A sum of squares for a compass model on an infinite decorated chain of three sites per cell

Each site has a spin ½ with Pauli matrices X, Y, Z, and a string is a product of these. H is the sum of h over all shifts of the site numbers by multiples of 3. Enclose the ground-state energy per cell, e₀, for
  (a) h = −3Y₁Y₃ − 3Z₁Z₄ − 3X₂X₃ − 3Z₂Z₆ − X₃X₄ − 3Z₃Z₅
  (b) h = Y₁Y₃ + Z₁Z₄ + Z₂Z₃ + X₂X₆ + X₃X₄ + Z₃Z₅

Bounds are rounded outwards (lower ones down, upper ones up). Unless stated otherwise, percentages come from the rounded numbers as printed.

(a) Giving each term its own lowest eigenvalue, e₀ ≥ −16. The aim is to write the energy as a constant plus squares A†A, whose means cannot be negative. H is unchanged by shifts. Average the ground state over them, and write ≃ between operators that then have equal means. In A†A, two strings with real coefficients leave a cross term only if they commute, and a relative factor i reverses that. Take
  A₁ = 8 − 7Z₁Z₄ − 3X₃X₄ − 2Y₄Y₆ − Z₄Z₇ − 2iX₁Y₃Z₄
    A₁†A₁ = 131 − 112Z₁Z₄ − 48X₃X₄ − 32Y₄Y₆ − 16Z₄Z₇ + 14Z₁Z₇ − 28Y₁Y₃ − 8X₁Y₃X₄Y₆ ≃ 131 − 128Z₁Z₄ − 48X₃X₄ − 60Y₁Y₃ + 14Z₁Z₇ − 8X₁Y₃X₄Y₆
  A₂ = 8 − 9Z₂Z₆ − 3Y₄Y₆ + 4iZ₂X₅Y₆
    A₂†A₂ = 170 − 144Z₂Z₆ − 48Y₄Y₆ − 72X₅X₆ ≃ 170 − 144Z₂Z₆ − 48Y₁Y₃ − 72X₂X₃
  A₃ = 9 − 2Y₁Y₃ − 4X₂X₃ − 8Z₃Z₅ + 2iZ₁X₄Y₆ − 2iX₄Y₆Z₇
    A₃†A₃ = 173 − 36Y₁Y₃ − 72X₂X₃ − 144Z₃Z₅ + 8X₁Y₃X₄Y₆ − 8Z₁Z₇
Let W = A₁†A₁ + A₂†A₂ + A₃†A₃, and compare it with the energy term by term:
operator | coefficient in W | in 48h
Y₁Y₃ | −60 − 48 − 36 = −144 | −144
Z₁Z₄ | −128 | −144
X₂X₃ | −72 − 72 = −144 | −144
Z₂Z₆ | −144 | −144
X₃X₄ | −48 | −48
Z₃Z₅ | −144 | −144
Z₁Z₇ | 14 − 8 = 6 | 0
X₁Y₃X₄Y₆ | −8 + 8 = 0 | 0
1 | 131 + 170 + 173 = 474 | 0
So 48h ≃ W − 474 − 16Z₁Z₄ − 6Z₁Z₇. As ⟨W⟩ ≥ 0 and no string's mean exceeds 1 in size, e₀ ≥ (−474 − 16 − 6)/48 = −31/3 ≥ −10.3334.

For an upper bound, take the state (unnormalized, with Z = 1 on ↑), repeated every three sites:
  |↑↑↓⟩ − 7|↓↓↓⟩ on sites 1, 3 and 5, with ⟨X₁⟩ = ⟨X₃⟩ = ⟨X₅⟩ = 0, ⟨Z₁⟩ = ⟨Z₃⟩ = −24/25, ⟨Z₅⟩ = −1, ⟨Y₁Y₃⟩ = 7/25, ⟨Z₃Z₅⟩ = 24/25
A term's mean is the product of its parts' means in the blocks. This gives ⟨h⟩ = −3·(7/25) − 3·(−24/25)·(−24/25) − 3·(−1)·(−24/25) − 3·(24/25) = −9.3648.

Hence −10.3334 ≤ e₀ ≤ −9.3648, a gap of 10% of the trial energy's depth below the spectrum's mean (at 0). A ring of 12 sites gives −9.816 (uncertified). Of the unrounded lower bound's slack in that ring, in shares rounded to add up, the squares in turn hold 24%, 38%, 32%, and the leftover terms 6%.

(b) Term by term, e₀ ≥ −6. Average as before. Take
  A₁ = 3 + 2X₂X₆ + Y₄Y₆ + 2Z₅Z₆
    A₁² = 18 + 12X₂X₆ + 6Y₄Y₆ + 12Z₅Z₆ ≃ 18 + 12X₂X₆ + 6Y₁Y₃ + 12Z₂Z₃
  A₂ = 9 + Y₁Y₃ + 3X₃X₄ + 4Z₃Z₅ + Y₄Y₆ + 4Z₄Z₇
    A₂² = 124 + 18Y₁Y₃ + 54X₃X₄ + 72Z₃Z₅ + 18Y₄Y₆ + 72Z₄Z₇ + 2Y₁Y₃Y₄Y₆ + 8Y₁Y₃Z₄Z₇ + 8Z₃Y₄Z₅Y₆ + 32Z₃Z₄Z₅Z₇ ≃ 124 + 36Y₁Y₃ + 54X₃X₄ + 72Z₃Z₅ + 72Z₁Z₄ + 2Y₁Y₃Y₄Y₆ + 8Y₁Y₃Z₄Z₇ + 8Z₃Y₄Z₅Y₆ + 32Z₃Z₄Z₅Z₇
  A₃ = Y₁Y₃ + 4Z₃Z₅ − Y₄Y₆ − 4Z₄Z₇ + iY₄Z₆X₇ − 2iZ₄X₆Y₇
    A₃†A₃ = 39 − 2Y₁Y₃Y₄Y₆ − 8Y₁Y₃Z₄Z₇ − 8Z₃Y₄Z₅Y₆ − 32Z₃Z₄Z₅Z₇ + 18X₆X₇ ≃ 39 − 2Y₁Y₃Y₄Y₆ − 8Y₁Y₃Z₄Z₇ − 8Z₃Y₄Z₅Y₆ − 32Z₃Z₄Z₅Z₇ + 18X₃X₄
Let W = 6A₁² + A₂² + A₃†A₃:
operator | in W | in 72h
Y₁Y₃ | 6·6 + 36 = 72 | 72
Z₁Z₄ | 72 | 72
Z₂Z₃ | 6·12 = 72 | 72
X₂X₆ | 6·12 = 72 | 72
X₃X₄ | 54 + 18 = 72 | 72
Z₃Z₅ | 72 | 72
Y₁Y₃Y₄Y₆ | 2 − 2 = 0 | 0
Y₁Y₃Z₄Z₇ | 8 − 8 = 0 | 0
Z₃Y₄Z₅Y₆ | 8 − 8 = 0 | 0
Z₃Z₄Z₅Z₇ | 32 − 32 = 0 | 0
1 | 6·18 + 124 + 39 = 271 | 0
So 72h ≃ W − 271. As ⟨W⟩ ≥ 0, e₀ ≥ −271/72 ≥ −3.7639.

For an upper bound, start from the uniform mixture with Z₂Z₃ = Z₁Z₄ = Z₃Z₅ = −1, repeated every three sites. With c = cos θ and s = sin θ, U = exp(iθG/2) has U†PU = cP + i·sPG if P anticommutes with G. Apply U, with all its repeats, in turn for
  G = Y₁X₃Z₅, c₁ = 24/25, s₁ = 7/25
  G = Y₃X₄Z₅, c₂ = 40/41, s₂ = −9/41
Only products of the fixed strings have nonzero means in the starting state, so ⟨Y₁Y₃⟩ = −s₁c₂ = −56/205, ⟨Z₁Z₄⟩ = −c₁²c₂² = −36864/42025, ⟨Z₂Z₃⟩ = ⟨Z₃Z₅⟩ = −c₁c₂ = −192/205, ⟨X₂X₆⟩ = 0, ⟨X₃X₄⟩ = c₁s₂ = −216/1025. This gives ⟨h⟩ = −56/205 − 36864/42025 − 192/205 − 216/1025 − 192/205 ≤ −3.2342.

Hence −3.7639 ≤ e₀ ≤ −3.2342, a gap of 16% of the trial energy's depth below the spectrum's mean (at 0). A ring of 12 sites gives −3.385. The squares hold 59%, 22%, 19%.